Moment hierarchy for a compass-type model on the hyperkagome lattice, K = (−1, −1, −1)

Spins 1/2 with Pauli matrices σ = (X, Y, Z) sit on the infinite hyperkagome lattice (corner-sharing triangles in three dimensions). Its 3D cell has six sites (A1, A2, B1 to B4), and B2(1,0,1) is B2 shifted by (1,0,1) cells. Each cell's twelve bonds form three symmetry classes:
class 1, K₁ = −1: x-bonds A1–B1, A1–B4, A2–B2(1,0,1), A2–B3 (making three-site paths)
class 2, K₂ = −1: y-bonds A1–B2, A1–B3; z-bonds A2–B1(1,0,0), A2–B4(0,−1,0) (making three-site paths)
class 3, K₃ = −1: y-bonds B1–B2(0,0,1), B3–B4(0,−1,0); z-bonds B1–B3, B2–B4 (making chains)
H = Σ K σᵞᵢσᵞⱼ counts each bond once. Here γ is the bond's own axis. Bound the ground-state energy per site, e.

Bounds and proved ranges are rounded outwards (lower ends down, upper ends up). Gaps and percentages come from the printed numbers.

Let k₁, k₂, k₃ be the means of ⟨σᵞσᵞ⟩ over each class. Then e = −(2/3)k₁ − (2/3)k₂ − (2/3)k₃. A symmetry that permutes the bonds' axes permutes X, Y and Z with them, by a rotation that includes time reversal if the permutation is odd. Squares give a first bound. Products are symmetrized, so that anticommuting strings cancel, and a string outside H is bounded by ±1.
Call B1 site 0 and A1, A2(−1,0,0), B2(0,0,1), B3 sites 1 to 4, with T₁ = X₀X₁, T₂ = Z₀Z₂ and T₃ = Y₀Y₃+Z₀Z₄. For V = −1.9 + T₁ + T₂ + 0.5 T₃,
  0 ≤ V² = 3.61 − 3.8 T₁ − 3.8 T₂ − 1.9 T₃ + T₁² + 2T₁T₂ + T₁T₃ + T₂² + T₂T₃ + 0.25 T₃².
On average T₁ = k₁, T₂ = k₂, T₃ = 2k₃, T₁² = 1, T₁T₂ = 0, T₁T₃ = 0, T₂² = 1, T₂T₃ ≤ 1 and T₃² = 2, so −3.8 k₁ − 3.8 k₂ − 3.8 k₃ ≥ −7.11.
Multiplying by 10/57 gives e ≥ −1.2474.

Any state bounds e from above. These repeat a unit along the given cell vectors, perhaps with commuting or disjoint gates on top, so that interval arithmetic can evaluate them on the infinite lattice.
optimized unit | repeated by | e ≤
six unentangled spins | (1,0,0) (0,1,0) (0,0,1) | −0.8660
six spins with 12 commuting gates exp(−iθSᶻSᶻ), one a bond, in local axes | (1,0,0) (0,1,0) (0,0,1) | −0.9829
one 13-site and one 11-site cluster | (2,1,1) (0,1,1) (0,1,−1) | −0.9528
one 13-site and one 11-site cluster joined by five 4-site gates | (2,1,1) (0,1,1) (0,1,−1) | −0.9935

The matrix ⟨P†Q⟩ over any list of operators is positive semidefinite in every state. A ground state averaged over symmetries keeps its energy, so entries can be equated under translations and 4 point operations, and many vanish or coincide by spin symmetries and time reversal. Optimizing over the remaining entries, or moments, is a semidefinite program, whose dual certificate is verified in interval arithmetic. Lists are centred on A1 and B1, with 1 included, and reach is the sum of an operator's sites' distances from the centre, in bonds. For example, with A1, B1, B2, B4 as sites 0 to 3, the matrix's real part includes
P \ Q | X₀ | X₁ | X₃ | iZ₀Y₂
X₀ | 1 | k₁ | k₁ | k₂
X₁ | k₁ | 1 | ⟨X₁X₃⟩ | 0
X₃ | k₁ | ⟨X₁X₃⟩ | 1 | 0
iZ₀Y₂ | k₂ | 0 | 0 | 1

rung | operators added (how many at each centre) | moments | e ≥ | relative gap to −0.9935 | uncertified k₁, k₂, k₃ | seconds
1 | X, Y, Z to reach 1 (15+15); H's own bond strings to reach 1 (4+4) | 6 | −1.1548 | 16% | 0.58, 0.58, 0.58 | <0.1
2 | X, Y, Z to reach 6 (555+555); H's own bond strings to reach 7 (74+74) | 750 | −1.1548 | 16% | 0.58, 0.58, 0.58 | 0.5
3 | other Pauli strings on bonds to reach 12 (2496+2496) | 835 | −1.1066 | 11% | 0.53, 0.67, 0.46 | 0.7
4 | products of spins two steps apart to reach 3 (180+180) | 1323 | −1.0918 | 9.9% | 0.51, 0.65, 0.48 | 2
5 | three-spin products to reach 3 (378+378) | 1387 | −1.0392 | 4.6% | 0.46, 0.62, 0.48 | 2
6 | H's own bond strings to reach 9 (154+154); products of spins two steps apart to reach 8 (1710+1710); three-spin products to reach 7 (1566+1566) | 6541 | −1.0340 | 4.1% | 0.45, 0.62, 0.48 | 69
Three-spin products live on connected triples.

Starting from rung 5's −1.0392, each group of operators is either dropped or extended by one shell, and the extensions' gains were used to choose rung 6:
operators | e ≥ if dropped | next reach (how many) | moments | e ≥ if extended
X, Y, Z | −1.0406 | not run | – | –
H's own bond strings | −1.0440 | 8 (90+90) | 1605 | −1.0391
other Pauli strings on bonds | −1.0414 | not run | – | –
products of spins two steps apart | −1.0417 | 4 (324+324) | 1562 | −1.0378
three-spin products | −1.0918 | 4 (594+594) | 1980 | −1.0378
Dropping three-spin products costs most, 0.0526 or 115% of that rung's gap. Adding other Pauli strings on bonds gained 0.0482 at first, but only 0.0022 of that is lost by dropping them now.

Rung 6 raises the −1.2474 worked out above to −1.0340, with a separate certificate that isn't printed. So −1.0340 ≤ e ≤ −0.9935, which is 0.1275 to 0.1680 below the unentangled state's −0.8660. Diagonalizing 12 sites with periods (1,1,0) (1,0,1) (0,1,1) gives an uncertified −1.0021. Minimizing and maximizing a mean under rung 5 and e ≤ −0.9935 bounds it too.
symmetry-averaged mean | rung 6, uncertified | best trial state | proved range
k₁ | 0.447 | 0.321 | 0.195 to 0.719
k₂ | 0.625 | 0.697 | 0.368 to 0.826
k₃ | 0.479 | 0.472 | 0.296 to 0.590

At other values of K₂, rung 5 and a state with commuting gates, its repeating unit and angles chosen afresh for each row, give these bounds, beside the rung's uncertified means:
K₂ | e ≥ | e ≤ | relative gap | k₁ | k₂ | k₃
−1.75 | −1.4066 | −1.3844 | 1.6% | 0.26 | 0.82 | 0.42
−1.5 | −1.2738 | −1.2439 | 2.4% | 0.31 | 0.77 | 0.45
−1.25 | −1.1503 | −1.1093 | 3.7% | 0.37 | 0.71 | 0.47
−0.75 | −0.9442 | −0.8673 | 8.9% | 0.56 | 0.51 | 0.47
−0.5 | −0.8708 | −0.8327 | 4.6% | 0.68 | 0.36 | 0.44
0 | −0.8112 | −0.8047 | 0.81% | 0.83 | 0.00 | 0.38